Local energies for a lattice exciton on two triangles that share a side

The bonds ⟨ij⟩ are 1–2, 1–3, 2–3, 2–4, 3–4. An electron hops with amplitude −t and a hole with −t′. They have energy U on the same site and V on bonded sites. Enclose the lowest eigenvalue E₀ for
  (a) t = 3; t′ = 4; U = −2; V = −1
  (b) t = 2; t′ = 1 on 2–3 and 2 elsewhere; U = −2; V = −1
  (c) t = 2 on 2–3 and 3 elsewhere; t′ = 2; U = −6; V = −2

Bounds are rounded outwards (lower ones down, upper ones up). Percentages come from the rounded numbers as printed.

(a) Let ψ depend on the particles' sites, in the order named. No off-diagonal element is positive, so by Perron–Frobenius some ground state is nonnegative and has every symmetry. Up to the site permutations (1 4) and (2 3), the amplitudes (with their weights) are ψ₁ on [1,1] (2), ψ₂ on [1,2] (4), ψ₃ on [1,4] (2), ψ₄ on [2,1] (4), ψ₅ on [2,2] (2), ψ₆ on [2,3] (2). The weight w counts the configurations that share an amplitude. H is symmetric for the squared norm Σ wψ², and ⟨H⟩ = Σ wψ(Hψ)/Σ wψ². On the amplitudes, H acts as
  (Hψ)₁ = −2ψ₁ − 8ψ₂ − 6ψ₄
  (Hψ)₂ = −4ψ₁ − 5ψ₂ − 4ψ₃ − 3ψ₅ − 3ψ₆
  (Hψ)₃ = −8ψ₂ − 6ψ₄
  (Hψ)₄ = −3ψ₁ − 3ψ₃ − 4ψ₄ − 4ψ₅ − 4ψ₆
  (Hψ)₅ = −6ψ₂ − 8ψ₄ − 2ψ₅ − 7ψ₆
  (Hψ)₆ = −6ψ₂ − 8ψ₄ − 7ψ₅ − ψ₆
The row sums are −16, −19, −14, −18, −23, −22, so E₀ ≥ −23 (Gershgorin).

For any positive ψ, the lowest level is a weighted average of the entry-by-entry ratios Hψ/ψ, as the overlap of ψ with that nonnegative ground state shows. So the least ratio is a lower bound (Barta), while ⟨H⟩ is an upper bound. ψ = (4, 4, 3, 4, 5, 5) gives Hψ = (−64, −78, −56, −77, −101, −96), with ratios of about −16, −19.5, −18.67, −19.25, −20.2, −19.2. The least gives E₀ ≥ −101/5 = −20.2, and ⟨H⟩ = (−512 − 1248 − 336 − 1232 − 1010 − 960)/(32 + 64 + 18 + 64 + 50 + 50) = −2649/139 ≤ −19.0575.

ψ = (13, 15, 11, 15, 20, 19) gives Hψ = (−236, −288, −210, −288, −383, −369), with ratios of about −18.15, −19.2, −19.09, −19.2, −19.15, −19.42. The least gives E₀ ≥ −369/19 ≥ −19.4211, and ⟨H⟩ = (−6136 − 17280 − 4620 − 17280 − 15320 − 14022)/(338 + 900 + 242 + 900 + 800 + 722) ≤ −19.1332.

ψ = (46, 56, 41, 56, 75, 72) gives Hψ = (−876, −1069, −784, −1073, −1438, −1381), with ratios of about −19.04, −19.09, −19.12, −19.16, −19.17, −19.18. The least gives E₀ ≥ −1381/72 ≥ −19.1806, and ⟨H⟩ = (−80592 − 239456 − 64288 − 240352 − 215700 − 198864)/(4232 + 12544 + 3362 + 12544 + 11250 + 10368) ≤ −19.1390.

Hence −19.1806 ≤ E₀ ≤ −19.1390, a gap of 0.24% of the trial energy's depth below the best unsymmetrized configuration (at −2). Numerically (uncertified) E₀ ≈ −19.1392, so the lower bound has over 99% of the slack.

(b) Now
  (Hψ)₁ = −2ψ₁ − 4ψ₂ − 4ψ₄
  (Hψ)₂ = −2ψ₁ − 2ψ₂ − 2ψ₃ − 2ψ₅ − 2ψ₆
  (Hψ)₃ = −4ψ₂ − 4ψ₄
  (Hψ)₄ = −2ψ₁ − 2ψ₃ − 3ψ₄ − 2ψ₅ − 2ψ₆
  (Hψ)₅ = −4ψ₂ − 4ψ₄ − 2ψ₅ − 3ψ₆
  (Hψ)₆ = −4ψ₂ − 4ψ₄ − 3ψ₅ − ψ₆
The row sums are −10, −10, −8, −11, −13, −12, so E₀ ≥ −13.

ψ = (4, 4, 3, 4, 5, 5) gives Hψ = (−40, −42, −32, −46, −57, −52), with ratios of about −10, −10.5, −10.67, −11.5, −11.4, −10.4. The least gives E₀ ≥ −23/2 = −11.5, and ⟨H⟩ = (−320 − 672 − 192 − 736 − 570 − 520)/(32 + 64 + 18 + 64 + 50 + 50) = −1505/139 ≤ −10.8273.

ψ = (14, 14, 11, 16, 20, 18) gives Hψ = (−148, −154, −120, −174, −214, −198), with ratios of about −10.57, −11, −10.91, −10.875, −10.7, −11. The least gives E₀ ≥ −11, and ⟨H⟩ = (−4144 − 8624 − 2640 − 11136 − 8560 − 7128)/(392 + 784 + 242 + 1024 + 800 + 648) ≤ −10.8565.

ψ = (54, 56, 44, 63, 78, 72) gives Hψ = (−584, −608, −476, −685, −848, −782), with ratios of about −10.81, −10.86, −10.82, −10.87, −10.87, −10.86. The least gives E₀ ≥ −685/63 ≥ −10.8731, and ⟨H⟩ = (−63072 − 136192 − 41888 − 172620 − 132288 − 112608)/(5832 + 12544 + 3872 + 15876 + 12168 + 10368) ≤ −10.8583.

Hence −10.8731 ≤ E₀ ≤ −10.8583, a gap of 0.17% of the trial energy's depth below the best unsymmetrized configuration (at −2). Numerically E₀ ≈ −10.8584, so the lower bound has over 99% of the slack.

(c) Now
  (Hψ)₁ = −6ψ₁ − 4ψ₂ − 6ψ₄
  (Hψ)₂ = −2ψ₁ − 4ψ₂ − 2ψ₃ − 3ψ₅ − 3ψ₆
  (Hψ)₃ = −4ψ₂ − 6ψ₄
  (Hψ)₄ = −3ψ₁ − 3ψ₃ − 4ψ₄ − 2ψ₅ − 2ψ₆
  (Hψ)₅ = −6ψ₂ − 4ψ₄ − 6ψ₅ − 4ψ₆
  (Hψ)₆ = −6ψ₂ − 4ψ₄ − 4ψ₅ − 2ψ₆
The row sums are −16, −14, −10, −14, −20, −16, so E₀ ≥ −20.

ψ = (4, 4, 3, 4, 6, 5) gives Hψ = (−64, −63, −40, −59, −96, −74), with ratios of about −16, −15.75, −13.33, −14.75, −16, −14.8. The least gives E₀ ≥ −16, and ⟨H⟩ = (−512 − 1008 − 240 − 944 − 1152 − 740)/(32 + 64 + 18 + 64 + 72 + 50) = −15.32.

ψ = (11, 11, 7, 10, 17, 13) gives Hψ = (−170, −170, −104, −154, −260, −200), with ratios of about −15.45, −15.45, −14.86, −15.4, −15.29, −15.38. The least gives E₀ ≥ −170/11 ≥ −15.4546, and ⟨H⟩ = (−3740 − 7480 − 1456 − 6160 − 8840 − 5200)/(242 + 484 + 98 + 400 + 578 + 338) = −8219/535 ≤ −15.3626.

ψ = (58, 57, 36, 52, 87, 67) gives Hψ = (−888, −878, −540, −798, −1340, −1032), with ratios of about −15.31, −15.40, −15, −15.35, −15.40, −15.40. The least gives E₀ ≥ −878/57 ≥ −15.4036, and ⟨H⟩ = (−103008 − 200184 − 38880 − 165984 − 233160 − 138288)/(6728 + 12996 + 2592 + 10816 + 15138 + 8978) ≤ −15.3630.

Hence −15.4036 ≤ E₀ ≤ −15.3630, a gap of 0.43% of the trial energy's depth below the best unsymmetrized configuration (at −6). Numerically E₀ ≈ −15.3637, so the lower bound has 98% of the slack.